Lower bounds from spin-reflection positivity for a 10-site piece of the triangular lattice in the attractive Hubbard model

The sites, with one orbital each, lie on a triangular grid:

 1   2   3   4
   5   6   7   8
 9  10

The 17 nearest-neighbour bonds are 1–2–3–4, 5–6–7–8, 9–10, 1–5, 2–5, 2–6, 3–6, 3–7, 4–7, 4–8, 5–9, 5–10 and 6–10. The Hamiltonian is H = −t Σ hᵢⱼ + U Σ nᵢ↑nᵢ↓, where hᵢⱼ = Σσ (c†ᵢσ cⱼσ + h.c.) hops along a bond. Here t = −1 and U = −3, so energies are in units of |t|.

E(N) is the lowest energy of this finite lattice model with N electrons. We certify E(12) and its even neighbours.

Bounds are rounded outwards (lower ones down, upper ones up), unless marked ≈. Differences and percentages come from the printed numbers, and errors marked < are rounded up.

Every multiplet of 12 electrons has a state with six of each spin. Its amplitudes form a 210×210 matrix W, indexed by the up and down occupations a and b. H acts as L(W) = TW + WT + D∘W, where T is the one-body operator for six spinless fermions, ∘ multiplies entries and D(a, b) = −3a·b. So D is minus a Gram matrix.

Replacing a Hermitian W by |W| can't raise that term and changes no other, so some lowest state has W₀ ⪰ 0 (Lieb). If W ≻ 0 and L(W) ⪰ eW, then E(12) tr(W₀W) = tr(W₀L(W)) ≥ e tr(W₀W). This matrix form of Barta's bound needs only 210×210 factorizations for 44,100 amplitudes. The one-electron levels are −2.093, −1.942, −1.436, −1 (twice), −0.362, 0.507, 1.118, 2.443 and 3.766. W = 1 has L(W) = 2T − 18, so the lowest six give e ≈ 2×(−7.833) − 18 = −33.666. The best determinant found gives −26.80567 and a converged Lanczos vector −27.82055. Errors below are measured from the latter, as shares of the correlation energy between the two, 1.01488.

The matrix exp(−βT) is a number-projected BCS state, and multiplying its entries by exp(−gD), a Gutzwiller factor, keeps it positive. With tr W² = 1 and δ = 10⁻⁷ added to the diagonal, the largest e and the Rayleigh quotient bracket E(12) (a dash is below −100):

β | g = 0 | g = 0.05 | g = 0.1 | g = 0.2 | g = 0.3
0.3 | [−29.5, −25.4] | [−29.8, −24.9] | [−30.2, −24.3] | [−30.8, −23.1] | [−31.4, −22.0]
0.5 | [−41, −26.8] | [−28.69, −26.6] | [−29.1, −26.2] | [−29.8, −25.2] | [−30.4, −23.9]
0.7 | [–, −27.12] | [−33.1, −27.23] | [−28.42, −27.11] | [−29.1, −26.3] | [−29.8, −25.0]
1.5 | [–, −26.88] | [−61, −27.38] | [−35.5, −27.65] | [−29.6, −27.52] | [−29.3, −26.6]
3 | [–, −26.6] | [−77, −27.18] | [−59, −27.53] | [−49, −27.57] | [−44, −26.85]
10 | [–, −26.5] | [–, −27.13] | [–, −27.48] | [–, −27.54] | [–, −26.84]

The best lower bound here, at β = 0.7 and g = 0.1, errs by 59%, and the best upper bound, at β = 1.5 and g = 0.1, by 17%. The latter state's own lower bound is worse than that of W = 1. Lanczos vectors grown from W = 1 needn't be positive, so δ is tuned for their lower bounds.

steps | least eigenvalue of W | δ | E(12) ≥ | error | E(12) ≤ | error
4 | −0.02 | 0.1 | −29.73 | 188% | −26.431 | 137%
8 | −0.007 | 0.1 | −28.90 | 106% | −27.689 | 13%
12 | −0.002 | 0.03 | −30.02 | 217% | −27.8124 | 0.80%
16 | −10⁻⁴ | 0.003 | −28.62 | 79% | −27.82002 | 0.052%
24 | 10⁻⁵ | 10⁻⁴ | −27.853 | 3.2% | −27.82054 | 0.00099%
32 | 2×10⁻⁵ | 3×10⁻⁵ | −27.8272 | 0.66% | −27.82055 | <0.0010%

After 82 Lanczos steps, W's eigenvalues begin 0.879, 0.255, 0.191, 0.182 and 0.146. With δ = 10⁻⁷ it proves −27.82057 ≤ E(12) ≤ −27.82055, in 0.3 s. Other sectors go the same way.

N | size of W | free electrons | E(N) ≥ | E(N) ≤ | E(N) − E(N − 2)
6 | 120 | −10.942 | −15.5952 | −15.5951 | –
8 | 210 | −12.942 | −19.9701 | −19.9700 | [−4.3750, −4.3748]
10 | 252 | −14.942 | −24.1776 | −24.1775 | [−4.2076, −4.2074]
12 | 210 | −15.666 | −27.8206 | −27.8205 | [−3.6431, −3.6429]
14 | 120 | −14.652 | −30.4215 | −30.4214 | [−2.6010, −2.6008]
16 | 45 | −12.416 | −32.2703 | −32.2702 | [−1.8489, −1.8487]

So at N = 12 the next pair costs 1.0419 to 1.0423 more than the last, against 1.738 for free electrons.